A particle in a polyiamond of 25 triangles

·· ·· ·· ·· ·· ▲A ▼B ▲C ··
▲D ▼E ▲F ▼G ▲H ▼I ▲J ▼K ▲L
·· ▲M ▼N ▲O ▼P ▲Q ▼R ▲S ··
▲T ▼U ▲V ▼W ▲X ▼Y ·· ·· ··

These equilateral triangles of side 1 are joined along their common edges. Bound the lowest eigenvalue λ₁ of the continuum −∇² with hard walls. Then enclose the next levels.

Bounds are rounded outwards (lower ones down, upper ones up), and the tabulated levels μ are rounded down. Gaps and ratios come from the printed bounds.

The area is 25√3/4, so Faber–Krahn gives λ₁ ≥ 1.678. Along the three lattice directions, chord lengths ℓ are at most (5, 4, 3) in H, I and J; (4, 4, 3) in O, P, Q and R; (5, 3, 3) in F and G. Each chord costs at least π²/ℓ², |∇ψ|² is 2/3 of the three squared derivatives' sum, and no triangle, listed or not, has a smaller Σ1/ℓ² than the first, so λ₁ ≥ (2π²/3)(1/25 + 1/16 + 1/9) ≥ 1.405.

Crouzeix–Raviart functions are linear on each triangle and match only at edge midpoints. Their lowest level μ obeys μu = 16u − 4s, where s sums u over the other edges of an edge's two triangles. By Collatz–Wielandt, the largest s/u for any positive u on the 29 inner edges bounds μ from below:

edge | u | s | s/u ≤
AB | 14 | 37 + 10 = 47 | 3.358
AI | 37 | 14 + 60 + 55 = 129 | 3.487
BC | 10 | 14 + 20 = 34 | 3.400
CK | 20 | 10 + 42 + 18 = 70 | 3.500
DE | 7 | 24 | 3.429
EF | 24 | 7 + 33 + 43 = 83 | 3.459
FG | 33 | 24 + 43 + 47 = 114 | 3.455
FN | 43 | 24 + 33 + 34 + 58 = 149 | 3.466
GH | 47 | 33 + 60 + 71 = 164 | 3.490
HI | 60 | 37 + 47 + 71 + 55 = 210 | 3.500
HP | 71 | 47 + 60 + 72 + 69 = 248 | 3.493
IJ | 55 | 37 + 60 + 42 + 53 = 192 | 3.491
JK | 42 | 20 + 55 + 53 + 18 = 146 | 3.477
JR | 53 | 55 + 42 + 56 + 32 = 185 | 3.491
KL | 18 | 20 + 42 = 62 | 3.445
MN | 34 | 43 + 18 + 58 = 119 | 3.500
MU | 18 | 34 + 10 + 17 = 61 | 3.389
NO | 58 | 43 + 34 + 72 + 54 = 203 | 3.500
OP | 72 | 71 + 58 + 54 + 69 = 252 | 3.500
OW | 54 | 58 + 72 + 29 + 30 = 189 | 3.500
PQ | 69 | 71 + 72 + 56 + 42 = 241 | 3.493
QR | 56 | 53 + 69 + 42 + 32 = 196 | 3.500
QY | 42 | 69 + 56 + 21 = 146 | 3.477
RS | 32 | 53 + 56 = 109 | 3.407
TU | 10 | 18 + 17 = 35 | 3.500
UV | 17 | 18 + 10 + 29 = 57 | 3.353
VW | 29 | 54 + 17 + 30 = 101 | 3.483
WX | 30 | 54 + 29 + 21 = 104 | 3.467
XY | 21 | 42 + 30 = 72 | 3.429

So μ ≥ 16 − 4×7/2 = 2, from CK, HI, MN, NO, OP, OW, QR and TU. Liu's bound 1/λ₁ ≤ 1/μ + (0.1893h)² allows for what such functions miss on triangles of side h. With h = 1 it gives λ₁ ≥ 1.866. From above, take a continuous piecewise linear ψ with these values on the lattice with h = 1/2, where dots lie on the wall:

                         ·   ·   ·
                       ·   3   2   ·
     ·   ·   ·   ·   ·   6   6   3   ·
   ·   1   4   8  10  12  11   6   2   ·
 ·   ·   ·  10  16  18  15   9   ·   ·   ·
       ·   8  16  19  17  11   4   ·
     ·   5  11  15  15  10   ·   ·   ·
   ·   2   5   8   9   7   ·
 ·   ·   ·   ·   ·   ·   ·

With Σψ² = 3592 and Σψψ′ = 9140 over neighbouring pairs, λ₁ ≤ 32(10776 − 9140)/(10776 + 9140) ≤ 2.629. On finer meshes, the same two methods give:

h | edges | μ | lower | upper | gap/upper | time
1/2 | 133 | 2.285 | 2.239 | 2.620 | 15% | 10 ms
1/4 | 566 | 2.3687 | 2.356 | 2.483 | 5.1% | 20 ms
1/8 | 2332 | 2.399 | 2.395 | 2.441 | 1.9% | 50 ms
1/16 | 9464 | 2.410 | 2.409 | 2.427 | 0.74% | 1.0 s (also bounding λ₂ to λ₉)

The finest mesh also proves λ₂ ≥ ρ = 4.4. For a normalized trial state u of energy Λ < ρ and a field σ with div σ = −Λu, let η² = ∫|σ − ∇u|². Lehmann–Goerisch gives 1/λ₁ ≤ 1/Λ + ρη²/(Λ²(ρ − Λ)).

degree | triangles | η² | lower | upper Λ | gap/upper | time
2 | 100 | 0.028 | 2.376 | 2.4381 | 2.5% | 20 ms
4 | 100 | 0.0066 | 2.407 | 2.422 | 0.62% | 20 ms
2 | 188, graded | 0.0044 | 2.4120 | 2.4218 | 0.40% | 20 ms
4 | 276, graded | 3.2×10⁻⁵ | 2.417792 | 2.417864 | 0.0030% | 50 ms

With λ₆ ≥ 10.9 and five trial states of degree 4, the matrix form of the same bound gives:

level | Liu, h = 1/16 | lower | upper | upper over λ₁'s
2 | 4.400 | 4.41952 | 4.41979 | 1.83
3 | 6.871 | 6.89202 | 6.89230 | 2.85
4 | 7.276 | 7.30019 | 7.30058 | 3.02
5 | 9.883 | 9.91011 | 9.91076 | 4.10